# Aronszajn's intermediate Hamiltonians, which keep a few squares of a positive perturbation: one N–O σ bond and two lone pairs of the anion [NH-]O

The anion H₂NO⁻ (SMILES [NH-]O). Bond lengths in Å: N–O 1.51. We keep 6 electrons in 4 localized RHF/cc-pVDZ orbitals, and freeze the other 12. Filled in the mean field: 1 = σ(N–O), 2 = p(O), 3 = p(N). Empty: 4 = σ*(N–O). The exchange integrals (pq|pq) listed below are rounded up, to keep the repulsion positive.

H = Σ h_pq E_pq + ½ Σ (pq|rs) (E_pq E_rs − δ_qr E_ps), where E_pq = a†_p↑ a_q↑ + a†_p↓ a_q↓. It is defined by these rounded integrals, in units of 5 millihartree, with h_pq = h_qp and (pq|rs) = (qp|rs) = (rs|pq). Any others are zero.
h11 = −665, h22 = −554, h33 = −437, h44 = −486, h12 = −1, h14 = 37, h23 = −4, h24 = 1
(11|11) = 153, (11|22) = 124, (11|33) = 90, (11|44) = 129, (22|22) = 153, (22|33) = 62, (22|44) = 99, (33|33) = 128, (33|44) = 111, (44|44) = 137
(12|12) = 10, (13|13) = 4, (14|14) = 37, (24|24) = 4, (34|34) = 6
(11|14) = −19, (22|14) = −35, (22|24) = −1, (33|14) = 25, (44|14) = 7
(12|13) = 1, (12|24) = −5, (13|34) = 4

Proved bounds are rounded outwards, and the gaps between them come from the printed numbers. Means, estimates and other approximate numbers below are rounded one at a time, so a list of them can miss its exact total in the last digit, and one that shows as zero may just be small.

Let E be the lowest energy of 6 electrons in a singlet. The plan is to write H = B + V, where B's spectrum is known and V is positive, and then to keep just enough of V. We use the whole space to decide what to keep. But the proof needs V's action on only a few states, so it also works when there are infinitely many, provided that B has only finitely many levels, and no continuum, below E. Write n1 = E_11, T12 = E_12 + E_21 and so on.

## A trial state

H is small enough to diagonalize numerically, so we use the ground state and its energy to choose a short trial state, allowing up to nine configurations and 30 determinants in all. For an upper bound, mix these configurations, where |↑22↓⟩ means a†_1↑ a†_2↑ a†_2↓ a†_3↑ a†_3↓ a†_4↓ acting on the vacuum, and so on:
φ1 = |2220⟩
φ2 = |0222⟩
φ3 = |2202⟩
φ4 = |↑22↓⟩ − |↓22↑⟩
The determinant |2220⟩ has the energy −2·665 − 2·554 − 2·437 + 153 + 153 + 128 + 4·124 + 4·90 + 4·62 − 2·10 − 2·4 = −1802. By the Slater–Condon rules, the lower triangle of ⟨φi|H + 1802|φj⟩ is
φ1: 0
φ2: 37, 334
φ3: 6, 4, 141
φ4: −2, 50, −8, 376
Take ψ = 100 φ1 − 11 φ2 − 4 φ3 + 2 φ4. Then ⟨ψ|H + 1802|ψ⟩ = −44546 and ⟨ψ|ψ⟩ = 10145, so E ≤ −1802 − 44546/10145 ≤ −1806.39.

## Choosing the solvable part

Taking V to be the whole repulsion would leave a lowest energy of about −3410, which is far too low. So put only the repulsion of the density's fluctuation into V. That is ½ Σ (pq|rs) δE_pq δE_rs, with each δE measured from its mean in φ1, and an exact Cholesky factorization shows that it is a sum of squares. What it leaves of H is
−1972 − 33 n1 + 40.5 n2 + 54 n3 + 100 n4 − T12 − 14.5 T14 − 4.5 T23 − 0.5 T24
Squaring a_p ± a_q and its adjoint bounds each ±T_pq by n_p + n_q, by 4 − n_p − n_q, and so by 2. Use the first if φ1 has fewer than two electrons in p and q, the second if it has more, and otherwise 2. Putting those squares into V too leaves
B = −2024 − 32 n1 + 46 n2 + 58.5 n3 + 100 n4

From here on, measure energies from −1802, so that the upper bound from ψ is −4.39. With the occupations written in a row, the lowest of B's 10 singlet levels are
−77 for 2220, −35.5 for 2211, −23 for 2121, 6 for 2202, 18.5 for 2112, 31 for 2022
Each square that we keep will have rank one, so adding it to B can lift only one level past a given energy. So a tight bound needs a square for each level of B below E. If no level lies between E and the energy of ψ, that is three squares.

## Keeping one square

Since V = H − B is positive, the Cauchy–Schwarz inequality gives V ≥ V|ψ⟩⟨ψ|V/⟨ψ|V|ψ⟩. More generally, for several states u,
V ≥ Σ V|u_j⟩ (S⁻¹)_jk ⟨u_k|V, with S_jk = ⟨u_j|V|u_k⟩,
because the difference is (1 − R)† V (1 − R), for R = Σ |u_j⟩ (S⁻¹)_jk ⟨u_k|V. Call B plus the right-hand side H′. It acts on each u just as H does, so it is best to start with a good trial state.
For the normalized ψ, V has a mean of about 69.2, and Vψ has a length of about 75.3, with 92% of its weight on 2220 and 8.2% on 0222, leaving out any smaller parts.

The lowest levels of H′ are now about −35.50, −23.00 and −4.68. In its lowest state, the part of V that has been left out has a mean of about 90.50.

## The second square

Let w be the lowest state of H′, normalized, and V′ the part of V that is left out. Adding a state χ to the u raises the energy of w by ⟨χ|V′|w⟩²/⟨χ|V′|χ⟩, but the lowest level can't rise past the present second one. For each new square, we evaluate that formula for every configuration of up to six determinants that the u don't already span. The leading candidates are those in the top three, either by that formula or by their weight in w. Here are the leading candidates out of 10 configurations, with computed values.

|2220⟩: weight 0.000 in w, raises its energy by 0.00, new lowest level −35.50
|22↑↓⟩ − |22↓↑⟩: weight 1.000 in w, raises its energy by 90.50, new lowest level −23.04
|2202⟩: weight 0.000 in w, raises its energy by 0.00, new lowest level −35.50
|2↑2↓⟩ − |2↓2↑⟩: weight 0.000 in w, raises its energy by 0.22, new lowest level −35.48
|↑2↓2⟩ − |↓2↑2⟩: weight 0.000 in w, raises its energy by 5.60, new lowest level −32.28

Take χ1 = |22↑↓⟩ − |22↓↑⟩. For the normalized χ1, V has a mean of about 90.5, and Vχ1 has a length of about 93.5, with 94% of its weight on 2211 and 6.0% on 1212, leaving out any smaller parts.

The lowest levels of H′ are now about −23.04, −4.68 and 6.00. In its lowest state, the part of V that has been left out has a mean of about 115.24.

## The third square

|2220⟩: weight 0.000 in w, raises its energy by 0.00, new lowest level −23.04
|2↑2↓⟩ − |2↓2↑⟩: weight 0.996 in w, raises its energy by 115.24, new lowest level −4.68
|↑2↓2⟩ − |↓2↑2⟩: weight 0.000 in w, raises its energy by 0.01, new lowest level −23.04
|↑↓22⟩ − |↓↑22⟩: weight 0.000 in w, raises its energy by 12.10, new lowest level −17.95

Take χ2 = |2↑2↓⟩ − |2↓2↑⟩. For the normalized χ2, V has a mean of about 116.0, and Vχ2 has a length of about 124.9, with 86% of its weight on 2121 and 14% on 1122, leaving out any smaller parts.

The lowest levels of H′ are now about −4.68, 6.00 and 18.51. In its lowest state, the part of V that has been left out has a mean of about 2.01.
The lowest level is now within about 12% of the upper bound, which is our rule for stopping.

## Proving the bound

Completing squares in two different orders shows that the number of levels of H′ below L is the number of levels of B below L, less the number of negative eigenvalues of the Weinstein–Aronszajn matrix
W_jk = S_jk + ⟨u_j|V (B − L)⁻¹ V|u_k⟩.
Take L = −4.69, which has three levels of B below it. With the states as written, and not normalized, the lower triangle of W is about
ψ: −60.7
χ1: −1.09, −343
χ2: −16.0, −82.7, −1202
Gaussian elimination in exact arithmetic, on the unrounded matrix, gives pivots of about −61, −343 and −1178, of which three are negative. So H′ has no level below L, and E ≥ −1802 − 4.69 = −1806.69.

## Result

So −1806.69 ≤ E ≤ −1806.39 is proved for this Hamiltonian. The window is 0.30 wide (about 1.5 millihartree), against the 4.39 by which the upper bound lies below the mean-field determinant. Diagonalizing in floating point gives E ≈ −1806.43, which isn't part of the proof.

# The same method for 4 electrons in 4 orbitals of [H₃C···H···CH₂CH₃]⁺ with H1 1.48 Å from C2 and 1.21 Å from C6

The reacting complex [H₃C···H···CH₂CH₃]⁺, with H1 1.48 Å from C2 and 1.21 Å from C6, in a straight line. Bond lengths in Å: C2–H4 1.08. We keep 4 electrons in 4 localized RHF/6-31G orbitals, and freeze the other 22. Filled in the mean field: 1 = σ(C2–H4), 2 = σ(C2–H1–C6). Empty: 3 = σ*(H1–C2), 4 = σ*(C2–H4). The exchange integrals (pq|pq) listed below are rounded up, to keep the repulsion positive.

H = Σ h_pq E_pq + ½ Σ (pq|rs) (E_pq E_rs − δ_qr E_ps), where E_pq = a†_p↑ a_q↑ + a†_p↓ a_q↓. It is defined by these rounded integrals, in units of 5 millihartree, with h_pq = h_qp and (pq|rs) = (qp|rs) = (rs|pq). Any others are zero.
h11 = −451, h22 = −410, h33 = −343, h44 = −266, h12 = −14, h13 = 11, h14 = −21, h23 = 16, h24 = −5, h34 = 15
(11|11) = 140, (11|22) = 60, (11|33) = 96, (11|44) = 128, (22|22) = 116, (22|33) = 89, (22|44) = 57, (33|33) = 119, (33|44) = 90, (44|44) = 128
(12|12) = 2, (13|13) = 8, (14|14) = 32, (23|23) = 21, (24|24) = 2, (34|34) = 6
(11|14) = 2, (11|23) = −18, (11|24) = 4, (11|34) = −1, (22|12) = 3, (22|13) = −5, (22|14) = 10, (22|23) = 18, (22|24) = −1, (22|34) = −3, (33|12) = 3, (33|13) = −3, (33|14) = 23, (33|23) = −14, (33|24) = 1, (44|14) = −7, (44|23) = −17, (44|24) = 4
(12|13) = −3, (12|14) = 2, (12|23) = −1, (12|24) = 1, (12|34) = −2, (13|14) = −2, (13|24) = −2, (13|34) = 5, (14|23) = −6, (14|24) = −1, (23|24) = −2, (23|34) = −1, (24|34) = −2

Let E be the lowest energy of 4 electrons in a singlet.

## A trial state

H is small enough to diagonalize numerically, so we use the ground state and its energy to choose a short trial state, allowing up to nine configurations and 30 determinants in all. For an upper bound, mix these configurations, where |2↑↓0⟩ means a†_1↑ a†_1↓ a†_2↑ a†_3↓ acting on the vacuum, and so on:
φ1 = |2200⟩
φ2 = |0202⟩
φ3 = |2020⟩
φ4 = |↑↑↓↓⟩ − 2|↑↓↑↓⟩ + |↑↓↓↑⟩ + |↓↑↑↓⟩ − 2|↓↑↓↑⟩ + |↓↓↑↑⟩
φ5 = |2↑↓0⟩ − |2↓↑0⟩
φ6 = |0220⟩
φ7 = |02↑↓⟩ − |02↓↑⟩
φ8 = |↑2↓0⟩ − |↓2↑0⟩
φ9 = |20↑↓⟩ − |20↓↑⟩
The determinant |2200⟩ has the energy −2·451 − 2·410 + 140 + 116 + 4·60 − 2·2 = −1230. By the Slater–Condon rules, the lower triangle of ⟨φi|H + 1230|φj⟩ is
φ1: 0
φ2: 32, 346
φ3: 21, 0, 269
φ4: −36, −24, −24, 3606
φ5: 2, 0, −62, 78, 254
φ6: 8, 6, 2, 12, 6, 273
φ7: −4, 22, 0, 48, −4, 22, 564
φ8: 4, 0, 2, −18, 16, −2, 52, 222
φ9: −4, 0, 30, 60, 2, 0, 4, −2, 726
Take ψ = 200 φ1 − 18 φ2 − 17 φ3 + 2 φ4 − 6 φ5 − 5 φ6 + 2 φ7 − 3 φ8 + 2 φ9. Then ⟨ψ|H + 1230|ψ⟩ = −219008 and ⟨ψ|ψ⟩ = 40792, so E ≤ −1230 − 219008/40792 ≤ −1235.36.

## Choosing the solvable part

Taking V to be the whole repulsion would leave a lowest energy of about −1736, which is far too low. So put only the repulsion of the density's fluctuation into V. That is ½ Σ (pq|rs) δE_pq δE_rs, with each δE measured from its mean in φ1, and an exact Cholesky factorization shows that it is a sum of squares. What it leaves of H is
−752 − 142 n1 − 128.5 n2 − 50 n3 + 20 n4 − 9 T12 + 3 T13 + 2.5 T14 + 16.5 T23 − T24 + 9 T34
Squaring a_p ± a_q and its adjoint bounds each ±T_pq by n_p + n_q, by 4 − n_p − n_q, and so by 2. Use the first if φ1 has fewer than two electrons in p and q, the second if it has more, and otherwise 2. Putting those squares into V too leaves
B = −834 − 133 n1 − 119.5 n2 − 59 n3 + 11 n4

From here on, measure energies from −1230, so that the upper bound from ψ is −5.36. With the occupations written in a row, the lowest of B's 20 singlet levels are
−109 for 2200, −48.5 for 2110, −35 for 1210, 12 for 2020, 21.5 for 2101, 25.5 for 1120
Each square that we keep will have rank one, so adding it to B can lift only one level past a given energy. So a tight bound needs a square for each level of B below E. If no level lies between E and the energy of ψ, that is three squares.

## Keeping one square

For the normalized ψ, V has a mean of about 99.9, and Vψ has a length of about 104.2, with 97% of its weight on 2200 and 2.5% on 0202, leaving out any smaller parts.

The lowest levels of H′ are now about −48.56, −35.01 and −5.72. In its lowest state, the part of V that has been left out has a mean of about 175.48.

## The second square

Here are the leading candidates out of 20 configurations, with computed values.

|2200⟩: weight 0.002 in w, raises its energy by 3.52, new lowest level −47.59
|2↑↓0⟩ − |2↓↑0⟩: weight 0.998 in w, raises its energy by 175.48, new lowest level −35.03
|2020⟩: weight 0.000 in w, raises its energy by 7.17, new lowest level −47.24
|0202⟩: weight 0.000 in w, raises its energy by 0.00, new lowest level −48.55
|0↑↓2⟩ − |0↓↑2⟩: weight 0.000 in w, raises its energy by 4.47, new lowest level −46.13

Take χ1 = |2↑↓0⟩ − |2↓↑0⟩. For the normalized χ1, V has a mean of about 175.5, and Vχ1 has a length of about 185.6, with 89% of its weight on 2110, 5.6% on 2020 and 3.0% on 0112, leaving out any smaller parts.

The lowest levels of H′ are now about −35.03, −5.72 and 6.76. In its lowest state, the part of V that has been left out has a mean of about 145.28.

## The third square

|2200⟩: weight 0.000 in w, raises its energy by 2.61, new lowest level −34.43
|2020⟩: weight 0.000 in w, raises its energy by 0.03, new lowest level −35.03
|↑2↓0⟩ − |↓2↑0⟩: weight 0.997 in w, raises its energy by 145.28, new lowest level −5.73
|02↑↓⟩ − |02↓↑⟩: weight 0.000 in w, raises its energy by 3.93, new lowest level −33.29

Take χ2 = |↑2↓0⟩ − |↓2↑0⟩. For the normalized χ2, V has a mean of about 146.0, and Vχ2 has a length of about 149.1, with 96% of its weight on 1210 and 3.0% on 0211, leaving out any smaller parts.

The lowest levels of H′ are now about −5.73, 6.62 and 21.25. In its lowest state, the part of V that has been left out has a mean of about 1.29.
The lowest level is now within about 12% of the upper bound, which is our rule for stopping.

## Proving the bound

Take L = −5.73, which has three levels of B below it. With the states as written, and not normalized, the lower triangle of W is about
ψ: −587
χ1: 489, −847
χ2: −273, −141, −1147
Gaussian elimination in exact arithmetic, on the unrounded matrix, gives pivots of about −587, −440 and −712, of which three are negative. So H′ has no level below L, and E ≥ −1230 − 5.73 = −1235.73.

## Result

So −1235.73 ≤ E ≤ −1235.36 is proved for this Hamiltonian. The window is 0.37 wide (about 1.9 millihartree), against the 5.36 by which the upper bound lies below the mean-field determinant. Diagonalizing in floating point gives E ≈ −1235.49, which isn't part of the proof.